Dicke model of 5 + 20 + 1 qubits

Qubits with Pauli matrices X, Y, Z form groups of N = 5, 20 and 1, and Σₛ sums over group s. They couple to an untruncated mode through q = a + a† and yₛ = ΣₛXᵢ/√Nₛ. In units of a's quantum,
H = a†a + 0.25Σ₁Zᵢ + 0.5Σ₂Zᵢ + 2Σ₃Zᵢ + 0.5qy₁ + 0.25qy₂ + 0.3qy₃.
Enclose the ground energy E over all spin sectors, and ⟨q²⟩.

Bounds are rounded outwards (lower ones down, upper ones up), and product states' energies are rounded up. Gaps come from the printed numbers.

With |A|² = A†A, a†a = |a − a†|²/4 + q²/4 − 1/2, so the commuting coordinates x = (q, y₁, y₂, y₃) have the potential xᵀKx/4, with K = [1, 1, 0.5, 0.6; 1, 0, 0, 0; 0.5, 0, 0, 0; 0.6, 0, 0, 0]. The qubits' splittings are Δ = 0.5, 1, 4. If each group were an oscillator (Holstein–Primakoff), the squared frequencies would be the eigenvalues of diag(1, 0.5, 1, 4)(K + diag(0, 0.5, 1, 4)), so z⁴ − 18.25z³ + 35.31z² − 9.8875z − 5.36 = 0 and z ≈ −0.262, 0.771, 1.65, 16.1. A negative root means that ⟨X⟩ = 0 is unstable at large N, so there is no estimate. A product state with ⟨X⟩ = 0.94, 0.326, 0.42, and each mode in its best Gaussian state, gives E ≤ −14.0712. Ritz's method on 1092 permutation-symmetric states about ⟨X⟩ = 0 gives E ≤ −14.1358, a gain of C ≈ 0.0646.

From below, subtract |A|²/4 for one operator A on each mode and each qubit, as if the ground state were a Gaussian in x.
For a: A = (a − a†) + 0.907q + 1.091y₁ + 0.285y₂ + 0.133y₃. Its commutator leaves (0.907 − 1)/2 = −0.0465.
For a qubit of group 1: A = −icY + 1.212(X − y₁/√5) + (0.232q + 0.431y₁ − 0.066y₂ − 0.008y₃)/√5. Its own X has the weight 1.212 + (0.431 − 1.212)/5 = 1.0558, so c = 0.5/1.0558 ≈ 0.47357 makes the commutator supply 0.25Z. In the sum over the group, Σ(X − y/√N)² = N − y² and its cross terms cancel, so the group costs 5(c² + 1.212²)/4 ≤ 2.1166.
For a qubit of group 2: A = −icY + 1.031(X − y₂/√20) + (0.263q − 0.287y₁ + 0.987y₂ − 0.007y₃)/√20. Its own X has the weight 1.031 + (0.987 − 1.031)/20 = 1.0288, so c = 1/1.0288 ≈ 0.972006, and the cost is 20(c² + 1.031²)/4 ≤ 10.0388.
For the single qubit: A = −icY + 0.229q − 0.068y₁ − 0.014y₂ + 2.101y₃, with c = 4/2.101. Adding 2.107²(y₃² − 1)/4 = 0 makes its cost (c² + 2.107²)/4 ≤ 2.0161.
Let W's rows be the linear forms in x that end each A. What is left of K is
K + diag(0, 1.212², 1.031², 2.107²) − WᵀW = [0.001917, 0.001524, 0.000442, 0.001937; 0.001524, 0.005909, −0.000172, −0.000796; 0.000442, −0.000172, 0.003015, −0.00211; 0.001937, −0.000796, −0.00211, 0.007446].
That is positive semidefinite, with the nonzero pivots 0.0019, 0.0047, 0.0029, 0.0015, so E ≥ −0.0465 − 2.1166 − 10.0388 − 2.0161 = −14.218.

With more digits, and with parts of W left out:
restriction | lower bound | gap/C | time
no x in the mode's A (adiabatic) | −14.572 | 6.8 | 20 ms
W diagonal | −15.825 | 26 | 20 ms
no q in the qubits' A | −14.320 | 2.9 | 20 ms
no y in the mode's A | −14.546 | 6.3 | 20 ms
no restriction | −14.2108 | 1.2 | 20 ms

Re-optimized squares give H + 0.05q² ≥ −13.8198 and H − 0.05q² ≥ −14.9216. Subtracting E ≤ −14.1358 and dividing shows 6.32 ≤ ⟨q²⟩ ≤ 15.716 in the ground state, where a's vacuum has 1.

With one thing changed, and C taken afresh in each row:
change | product state's ⟨X⟩ | its energy | oscillator estimate | E | gap/C
mode–qubit couplings × 0.25 | 0, 0, 0 | −13.250000 | −13.264129 | [−13.264053, −13.264038] | 0.0011
× 0.5 | 0, 0, 0 | −13.25000 | −13.31801 | [−13.31534, −13.31475] | 0.0091
× 0.75 | 0.694, 0.119, 0.159 | −13.318 | unstable | [−13.485, −13.463] | 0.15
× 1.5 | 0.994, 0.74, 0.828 | −18.746 | unstable | [−18.851, −18.784] | 1.8
× 2 | 0.998, 0.907, 0.945 | −28.241 | unstable | [−28.320, −28.258] | 3.6
each N × 4 | 0.94, 0.326, 0.42 | −56.284 | unstable | [−56.415, −56.345] | 1.1
each N × 20 | 0.94, 0.326, 0.42 | −281.424 | unstable | [−281.551, −281.484] | 1.1